Choosing moments to bound the energy of a C₂₀H₁₆ hydrocarbon with three hexagons in the Hubbard model

The molecule is C₂₀H₁₆, with the SMILES C=Cc1cccc2ccc(C=Cc3ccccc3)cc12. Its 20 carbons, numbered in that order, have one π orbital each, and the 22 bonds are 1–2–…–18, 19–20, 3–20, 7–20, 10–19 and 13–18. The Hamiltonian is H = −Σ tᵢⱼhᵢⱼ + U Σ nᵢ↑nᵢ↓, where hᵢⱼ = Σσ (c†ᵢσ cⱼσ + h.c.) hops along a bond. The hopping tᵢⱼ is 1.1 on 1–2 and 11–12, 0.9 on 2–3, 10–11 and 12–13, and 1 on the other bonds, with U = 3.

E₀ is the lowest energy of this finite lattice model with 20 π electrons. Which of 10 families of constraints raise a lower bound on it most cheaply?

Bounds are rounded outwards (lower ones down, upper ones up). Unless stated otherwise, gaps and percentages come from the printed numbers.

The Hückel levels are ±2.382, ±2.130, ±1.842, ±1.558, ±1.366, ±1.089, ±1.036, ±1, ±0.686 and ±0.471, so 20 free electrons close a shell below a gap of 0.942, at a total of −27.12. With the interaction, the best determinant found, which breaks spin symmetry with |n↑ − n↓| up to 0.71, gives E₀ ≤ −12.882, and a matrix-product state of bond dimension 200 gives E₀ ≤ −15.249. Their difference, 2.367, serves as the correlation energy.

A ground state makes the matrix ⟨A†B⟩ positive semidefinite for A, B in any list of operators, and has ⟨A†(Σnᵢ − 20)⟩ = 0, so the least ⟨H⟩ under these conditions is a lower bound. The first list has 1, cᵢσ, nᵢ, nᵢ↑nᵢ↓, cᵢ↑cᵢ↓, the spins Sᵢ and their adjoints. Averaging over spin rotations, particle–hole conjugation and the symmetry (14↔18, 15↔17) leaves 724 unknown moments, and the bound is −27.122, which up to rounding is no better than dropping the interaction. No state has the optimal moments found. They make atom 2 empty, single and double with probabilities p₀ = 0.000, p₁ = 1.000 and p₂ = 0.000, for which Cauchy–Schwarz limits √(⟨h₁₂⟩² + ⟨h₂₃⟩²) to √(8p₁)(√p₀ + √p₂) = 0.00, yet they have √(1.845² + 0.750²) = 1.99.

At atom 3 the equations of motion are
  [c₃↑, H] = −0.9c₂↑ − c₄↑ − c₂₀↑ + 3n₃↓c₃↑,
  [n₃↓c₃↑, H] = 3n₃↓c₃↑ − 0.9(n₃↓c₂↑ − S⁻₃c₂↓ + c†₂↓c₃↑c₃↓) − (n₃↓c₄↑ − S⁻₃c₄↓ + c†₄↓c₃↑c₃↓) − (n₃↓c₂₀↑ − S⁻₃c₂₀↓ + c†₂₀↓c₃↑c₃↓).
They suggest some of these 10 candidates, each taken together with adjoints, spin-rotated images and i ↔ j:
- Hubbard operators: nᵢ↓cᵢ↑ on the 20 atoms
- bond hops: c†ᵢσ cⱼσ′ on the 22 bonds
- bond pairs: cᵢσ cⱼσ′ on the 22 bonds
- spin-dressed electrons: Sᶻᵢcⱼ↑ + S⁻ᵢcⱼ↓ on the 22 bonds
- pair-dressed holes: c†ⱼ↓cᵢ↑cᵢ↓ on the 22 bonds
- spin-3/2 operators: S⁺ᵢcⱼ↓ on the 22 bonds
- electron triples: cᵢ↑cᵢ↓cⱼ↑ on the 22 bonds
- distant spin dressings: Sᶻᵢcₖ↑ + S⁻ᵢcₖ↓ on the 29 pairs i, k two bonds apart
- distant pair dressings: c†ₖ↓cᵢ↑cᵢ↓ on the 29 pairs i, k two bonds apart
- three-site density matrices: ρ ⪰ 0 on the 29 connected triples

Each round tries every candidate left. The table gives the share of the remaining gap that it closes, and in brackets the moments that it adds. Of those that close at least 2% and a third of the round's largest share, the best per added moment is kept. A row ends when its family is kept, and too large means over 3500 moments. Nothing tried in round 5 reaches 2%, so we stop there. Figures for sets whose bounds aren't printed use unrounded values.

candidate | round 1 | round 2 | round 3 | round 4 | round 5
Hubbard operators | 89% (228)
bond hops | 82% (992) | 0.4% (992) | 9% (966) | 0% (966) | too large
bond pairs | 46% (354) | 0% (354) | 0% (328) | 0% (328) | 1% (302)
spin-dressed electrons | 0% (656) | 53% (947)
pair-dressed holes | 49% (613) | 8% (923) | 2% (1575) | too large | too large
spin-3/2 operators | 0% (396) | 0% (377) | 14% (301)
electron triples | 0% (396) | 0% (377) | 0% (377) | 0% (377) | 0.1% (301)
distant spin dressings | 0% (994) | 23% (1402) | too large | too large | too large
distant pair dressings | 0% (1051) | 3% (1459) | too large | too large | too large
three-site density matrices | 71% (929) | 17% (860) | 16% (734) | 3% (734)

round | added | moments | largest block | seconds for the kept set | E₀ ≥ | gap/correlation energy
1 | Hubbard operators | 952 | 36 | 0.6 | −16.572 | 56%
2 | spin-dressed electrons | 1899 | 74 | 3.2 | −15.868 | 26%
3 | spin-3/2 operators | 2200 | 74 | 4.1 | −15.784 | 23%
4 | three-site density matrices | 2934 | 74 | 21 | −15.770 | 22%

The spin-dressed electrons work together with the Hubbard operators: they raise the bound by under 0.001 in round 1, but by 0.704 in round 2. Once the Hubbard operators are in, the gain from bond hops falls from 9.794 to 0.005. Leaving one family out of the final set multiplies its gap by 2.9 (Hubbard operators), 2.1 (spin-dressed electrons), 1.00 (spin-3/2 operators) and 1.03 (three-site density matrices).

Here are some uncertified moments of the optima found, beside the symmetry-averaged trial state's. Spin correlations are left out where the energy needn't fix them yet.

moment | round 1 | round 2 | round 4 | trial state
⟨n₁↑n₁↓⟩ | 0.095 | 0.105 | 0.109 | 0.113
⟨n₂↑n₂↓⟩ | 0.123 | 0.128 | 0.130 | 0.130
⟨n₃↑n₃↓⟩ | 0.125 | 0.140 | 0.146 | 0.156
⟨n₄↑n₄↓⟩ | 0.114 | 0.128 | 0.132 | 0.145
⟨n₅↑n₅↓⟩ | 0.120 | 0.131 | 0.135 | 0.145
⟨n₆↑n₆↓⟩ | 0.110 | 0.126 | 0.130 | 0.142
⟨n₇↑n₇↓⟩ | 0.136 | 0.149 | 0.154 | 0.167
⟨h₁₂⟩ | 1.493 | 1.526 | 1.538 | 1.576
⟨h₂₃⟩ | 0.798 | 0.713 | 0.684 | 0.618
⟨h₃₄⟩ | 1.087 | 1.143 | 1.170 | 1.216
⟨h₃,₂₀⟩ | 0.920 | 0.930 | 0.946 | 0.935
⟨h₄₅⟩ | 1.138 | 1.106 | 1.105 | 1.072
⟨h₅₆⟩ | 1.176 | 1.205 | 1.217 | 1.264
⟨h₆₇⟩ | 1.009 | 1.003 | 1.016 | 0.979
⟨S₁·S₂⟩ | – | −0.512 | −0.505 | −0.523
⟨S₂·S₃⟩ | – | −0.170 | −0.115 | −0.081
⟨S₃·S₄⟩ | – | −0.330 | −0.297 | −0.301
⟨S₃·S₂₀⟩ | – | −0.231 | −0.188 | −0.167
⟨S₄·S₅⟩ | – | −0.309 | −0.270 | −0.237
⟨S₅·S₆⟩ | – | −0.359 | −0.325 | −0.332

With the multipliers checked in interval arithmetic, the families kept give −15.770 ≤ E₀ ≤ −15.249. For other values of U, here is the bracket with the first list and Hubbard operators. Adding the bond pairs, spin-3/2 operators or electron triples closes under 0.5% of it in each case.

U | 1 | 2 | 4 | 8 | 16
E₀ ≤ | −22.464 | −18.504 | −12.676 | −7.140 | −3.706
E₀ ≥ | −22.687 | −19.249 | −14.456 | −9.287 | −5.195